A correlation in the three-state Potts model with couplings of both signs on the prismatic pentagonal lattice with two types of bond

The infinite prismatic pentagonal lattice has sites A, B and C in each cell (x,y). With a bare letter meaning cell 0, the bonds of type 1 are the translates of A–B, A–B(−1,0) and C–C(1,0); those of type 2 are the translates of A–C(0,−1) and B–C. Each site has one of the colours a, b, c, and δᵢⱼ is 1 for equal colours and 0 otherwise. The Boltzmann weight has a factor (3/4)^δᵢⱼ for each bond of type 1 and 8^δᵢⱼ for each bond of type 2. Bound ⟨δᵢⱼ⟩ on sites A and C(0,−1), averaged over the lattice's symmetries, in any periodic Gibbs state.

Bounds are rounded outwards (lower ones down, upper ones up), and the gaps between them come from the printed numbers.

Averaging over lattice symmetries and permuting the colours keeps a state Gibbs. In a Gibbs state any finite set of free sites has Boltzmann probabilities given its boundary (the Dobrushin–Lanford–Ruelle equations), but the boundary's distribution is unknown. So any quantity's average lies between its least and greatest conditional mean, and terms that average to zero by symmetry may be added to it first. The tables give these conditional means, with one boundary state for each distinct row of means, and in each ⟨X⟩ is the wanted average.

Let site 0 = A be free, with the boundary 1 = B, 2 = B(−1,0), 3 = C(0,−1). Take X = δ₀₃.
boundary | odds a:b:c | X
aaa | 9:2:2 | 9/13
aab | 9:128:16 | 128/153
aba | 24:3:4 | 24/31
abc | 3:3:32 | 16/19
X is least at aaa, so ⟨X⟩ ≥ 9/13. X is greatest at abc, so ⟨X⟩ ≤ 16/19.

Let sites 0 = C(0,−1) and 1 = A be free, with the boundary 2 = C(1,−1), 3 = C(−1,−1), 4 = B(0,−1), 5 = B, 6 = B(−1,0). Take X = δ₀₁, Y = (δ₀₅ + δ₀₆)/2, V = (δ₂₅ + δ₃₆)/2 and W = δ₀₄. By symmetry ⟨Y⟩ = ⟨V⟩ and ⟨X⟩ = ⟨W⟩.
boundary | X | Y | V | W | X + (1/16)(Y − V) + (1/4)(X − W) | X + (1/13)(X − W)
aaaaa | 290/387 | 26/43 | 1 | 26/43 | 0.761 | 0.760
aaaab | 328/417 | 341/834 | 1/2 | 93/139 | 0.810 | 0.796
aaabb | 0.821 | 0.110 | 0 | 0.728 | 0.851 | 0.828
aaabc | 192/233 | 31/233 | 0 | 171/233 | 0.855 | 2517/3029
aabaa | 265/319 | 13/319 | 1 | 272/319 | 0.765 | 0.829
aabab | 760/971 | 0.437 | 1/2 | 0.817 | 0.770 | 0.780
aabac | 0.83277 | 0.06872 | 1/2 | 0.86256 | 0.798 | 0.830
aabbb | 0.7245 | 0.7768 | 0 | 0.7768 | 0.760 | 0.720
aabbc | 208/267 | 124/267 | 0 | 0.826 | 0.796 | 0.775
aabcc | 0.826 | 0.074 | 0 | 0.866 | 0.821 | 0.823
abaaa | 64/87 | 0.700 | 1/2 | 0.700 | 0.757 | 0.738
abaab | 776/989 | 0.4232 | 1 | 744/989 | 0.75667 | 0.787
abaac | 384/491 | 217/491 | 1/2 | 372/491 | 0.785 | 0.784
ababa | 776/989 | 0.423 | 0 | 744/989 | 0.819 | 0.787
ababb | 0.827 | 26/383 | 1/2 | 306/383 | 0.807 | 0.829
ababc | 0.8291 | 0.0961 | 0 | 0.8078 | 0.840 | 0.8307
abaca | 384/491 | 217/491 | 0 | 372/491 | 0.816 | 0.784
abacb | 0.8291 | 0.0961 | 1/2 | 0.8078 | 0.809 | 0.8307
abacc | 0.8234 | 0.0915 | 0 | 0.8076 | 0.833 | 0.825
abcaa | 0.829 | 0.055 | 1/2 | 0.864 | 0.792 | 0.826
abcab | 584/701 | 93/1402 | 1 | 608/701 | 0.766 | 0.830
abcac | 0.7807 | 0.4525 | 1/2 | 0.8274 | 0.766 | 0.777
abcba | 584/701 | 93/1402 | 0 | 608/701 | 0.829 | 0.830
abcbc | 0.7807 | 0.4525 | 0 | 0.8274 | 0.797 | 0.777
abccc | 0.7235 | 0.7838 | 0 | 0.7838 | 0.757 | 0.719
X + (1/16)(Y − V) + (1/4)(X − W) is least at abaab, so ⟨X⟩ ≥ 0.7566. X + (1/13)(X − W) is greatest at aaabc, so ⟨X⟩ ≤ 2517/3029.

Using every such identity gives a linear program for the boundary states' probabilities. Each row below adds one set of free sites, which replaces any that it contains. Gaps are relative to |⟨δᵢⱼ⟩ − 1/3|, the distance from random states, which is 0.468 at the last row's midpoint.
region added | unknowns | ⟨δᵢⱼ⟩ ≥ | ⟨δᵢⱼ⟩ ≤ | gap | time
each single site | 12 | 0.692 | 0.843 | 32% | <0.01 s
B(−1,0), A | 18 | 0.734 | 0.830 | 21% | <0.01 s
C(0,−1), A | 35 | 0.763 | 0.827 | 14% | <0.01 s
C, C(1,0) | 79 | 0.763 | 0.827 | 14% | 0.02 s
A, B, A(1,0) | 94 | 0.767 | 0.826 | 13% | 0.02 s
B(0,−1), C(0,−1), A | 113 | 0.792 | 0.811 | 4.1% | 0.03 s
C(0,−1), A, B, A(1,0) | 210 | 0.793 | 0.809 | 3.4% | 0.1 s
C(0,−1), C(1,−1), A, B, A(1,0) | 240 | 0.794 | 0.808 | 3.0% | 0.4 s
C(1,−1), A, B, A(1,0), B(1,0), A(2,0) | 436 | 0.794 | 0.808 | 3.0% | 3 s

In row 7, the range is [0.735, 0.829] from one region and its own symmetries alone, the same with identities between single sites and [0.793, 0.809] with those between pairs. With the weight (3/4)^(δᵢⱼ) changed to w^(δᵢⱼ), row 7 gives [0.747, 0.846] at w = 2/5, [0.781, 0.820] at w = 3/5, [0.797, 0.804] at w = 5/6 and [0.799, 0.802] at w = 10/11.